Closed walks for free fermions on an infinite decorated chain of four sites per cell

Each site has one fermion mode, and the number of particles is free. H is the sum of h over all shifts of the site numbers by multiples of 4. Enclose the ground-state energy per cell, e₀, for
  (a) h = (c₁†c₂ − 2c₁†c₄ − c₃†c₄ − 2c₃†c₅ + c₃†c₆ + c₃†c₇ − 2c₃†c₈ + c₄†c₆ + h.c.)
  (b) h = (−3c₁†c₂ − 3c₁†c₄ − 3c₃†c₄ − 3c₃†c₅ − c₃†c₆ − c₃†c₇ − 3c₃†c₈ − c₄†c₆ + h.c.) + c₁†c₁ + 2c₂†c₂ + c₄†c₄
  (c) h = (c₁†c₂ + c₁†c₄ + c₃†c₄ + c₃†c₅ + c₃†c₆ + c₃†c₇ − c₃†c₈ − c₄†c₆ + h.c.) − c₁†c₁ + c₂†c₂ + c₃†c₃ + c₄†c₄

Bounds, including intermediate ones, are rounded outwards (lower ones down, upper ones up). Percentages come from the rounded numbers as printed.

(a) Let T be the one-particle matrix, with traces per cell. Filling its negative levels gives e₀ = (tr T − S)/2, with S = tr |T|. S is bounded through the traces of powers of T, which are sums over closed walks. Here tr T = 0. Applied to each site's unit vector, T, T² and T³ give the nonzero amplitudes (with × marking repeats)
  site 1: {−2 ×2, 1}, {−2 ×3, 3, 4, 5, 9}, {−33, −30, −20, −3, −2 ×4, −1 ×2, 2, 4, 17}
  site 2: {1 ×3}, {−4, −3, −2 ×2, −1 ×2, 1, 3}, {−6, −3 ×2, −2 ×2, −1, 1 ×3, 3, 4, 9, 12, 16, 17}
  site 3: {−2 ×2, −1, 1 ×3}, {−3, −2 ×2, −1 ×3, 1 ×3, 2 ×2, 3, 5, 12}, {−37, −33, −19, −14, −3, −2 ×2, −1 ×5, 1 ×4, 3, 4 ×2, 16, 17 ×2}
  site 4: {−2 ×2, −1, 1}, {−4, −2, −1 ×3, 2 ×2, 3 ×2, 4, 10}, {−37, −30, −19, −14, −3 ×4, −2 ×2, −1 ×2, 1, 2 ×3, 9, 12}
Their squared norms add up to tr T² = 9 + 3 + 12 + 10 = 34, tr T⁴ = 143 + 45 + 209 + 165 = 562 and tr T⁶ = 2725 + 861 + 3916 + 3110 = 10612. By Hölder's inequality, √((tr T²)³/tr T⁴) ≤ S ≤ √(n tr T²) for n sites. That is √(34³/562) ≤ S ≤ √(4·34), or 8.3627 ≤ S ≤ 11.6620.

By the rows' sums of absolute values, every level has a size x between 0 and 8. Sum over the levels a polynomial that is nonnegative there, and whose only odd power is x:
  (2x − 5)²(8 − x)(x + 13) = −4x⁴ + 491x² − 2205x + 2600, so S ≤ (−4·562 + 491·34 + 2600·4)/2205 = 8282/735 ≤ 11.2681
  (x² − 6x + 7)²(x² + 12x + 43) = x⁶ − 51x⁴ + 1191x² − 3024x + 2107, so S ≤ (10612 − 51·562 + 1191·34 + 2107·4)/3024 = 3859/378 ≤ 10.2090
  x(x − 4)²(8 − x)(x² + 16x + 72) = −x⁶ + 104x⁴ − 3712x² + 9216x, so S ≥ (10612 − 104·562 + 3712·34)/9216 = 2177/256 ≥ 8.5039
Finally, e₀ = −S/2.

Hence −5.1045 ≤ e₀ ≤ −4.2519, a gap of 20% of the upper bound's depth below the spectrum's mean (at 0). A grid of wavevectors gives −4.873 (uncertified).

(b) Here tr T = 4. Applied to each site's unit vector, T, T² and T³ give the nonzero amplitudes
  site 1: {−3 ×3, 1}, {−6, 3 ×3, 9, 12 ×2, 28}, {−147, −138, −117, −45 ×3, −36, −21, −18, −12, −9 ×2, −3 ×2, 10}
  site 2: {−3, −1 ×2, 2}, {−6, 1, 3, 4, 10, 12, 15}, {−117, −66, −46, −38, −19, −13 ×2, −12, −9, −4, −3 ×3, −1, 38}
  site 3: {−3 ×3, −1 ×3}, {1 ×4, 3 ×3, 4, 9 ×4, 10, 12, 30}, {−162, −139, −138, −85, −80 ×2, −46, −45, −38, −36, −28, −21, −19, −18 ×2, −12, −4, −3 ×3, −1 ×3}
  site 4: {−3 ×3, −1, 1}, {1, 3 ×3, 9 ×3, 12 ×2, 29}, {−162, −147, −139, −66, −39 ×2, −36 ×2, −28, −18, −12, −10, −9 ×3, −3 ×4}
So tr T² = 28 + 15 + 30 + 29 = 102, tr T⁴ = 1216 + 531 + 1515 + 1400 = 4662 and tr T⁶ = 62902 + 24017 + 93939 + 78795 = 259653. By Hölder's inequality, √(102³/4662) ≤ S ≤ √(4·102), or 15.0873 ≤ S ≤ 20.1991.

Now x ≤ 12:
  (2x − 9)²(12 − x)(x + 21) = −4x⁴ + 1251x² − 9801x + 20412, so S ≤ (−4·4662 + 1251·102 + 20412·4)/9801 ≤ 19.4472
  (x² − 11x + 25)²(x² + 22x + 146) = x⁶ − 167x⁴ + 13491x² − 66550x + 91250, so S ≤ (259653 − 167·4662 + 13491·102 + 91250·4)/66550 ≤ 18.3649
Finally, e₀ = (4 − S)/2.

Hence −7.1825 ≤ e₀ ≤ −5.5436, a gap of 22% of the upper bound's depth below the spectrum's mean (at 2). A grid of wavevectors gives −6.629.

(c) Here tr T = 2. Applied to each site's unit vector, T, T² and T³ give the nonzero amplitudes
  site 1: {−1, 1 ×3}, {−1 ×2, 1 ×2, 2, 4}, {−4, −2 ×2, 1 ×6, 2 ×2, 5, 6, 9}
  site 2: {−1, 1 ×3}, {−1 ×2, 1 ×2, 2 ×2, 4}, {−6, −1, 1 ×4, 2 ×3, 3, 4, 5, 8, 9}
  site 3: {−1, 1 ×6}, {−1, 1 ×7, 2 ×3, 7}, {−8, −1, 1 ×8, 2 ×2, 3, 4, 6, 9 ×2, 11, 13 ×2}
  site 4: {−1 ×2, 1 ×3}, {−1 ×5, 1, 5}, {−8, −6, −2 ×2, −1 ×4, 1 ×2, 2, 5, 6 ×2}
So tr T² = 4 + 4 + 7 + 5 = 20, tr T⁴ = 24 + 28 + 69 + 31 = 152 and tr T⁶ = 180 + 248 + 763 + 215 = 1406. By Hölder's inequality, √(20³/152) ≤ S ≤ √(4·20), or 7.2547 ≤ S ≤ 8.9443.

Now x ≤ 7:
  (x − 2)²(7 − x)(x + 11) = −x⁴ + 89x² − 324x + 308, so S ≤ (−152 + 89·20 + 308·4)/324 = 715/81 ≤ 8.8272
  (x² − 5x + 6)²(x² + 10x + 31) = x⁶ − 32x⁴ + 583x² − 1500x + 1116, so S ≤ (1406 − 32·152 + 583·20 + 1116·4)/1500 = 8.444
Finally, e₀ = (2 − S)/2.

Hence −3.222 ≤ e₀ ≤ −2.6273, a gap of 16% of the upper bound's depth below the spectrum's mean (at 1). A grid of wavevectors gives −3.068.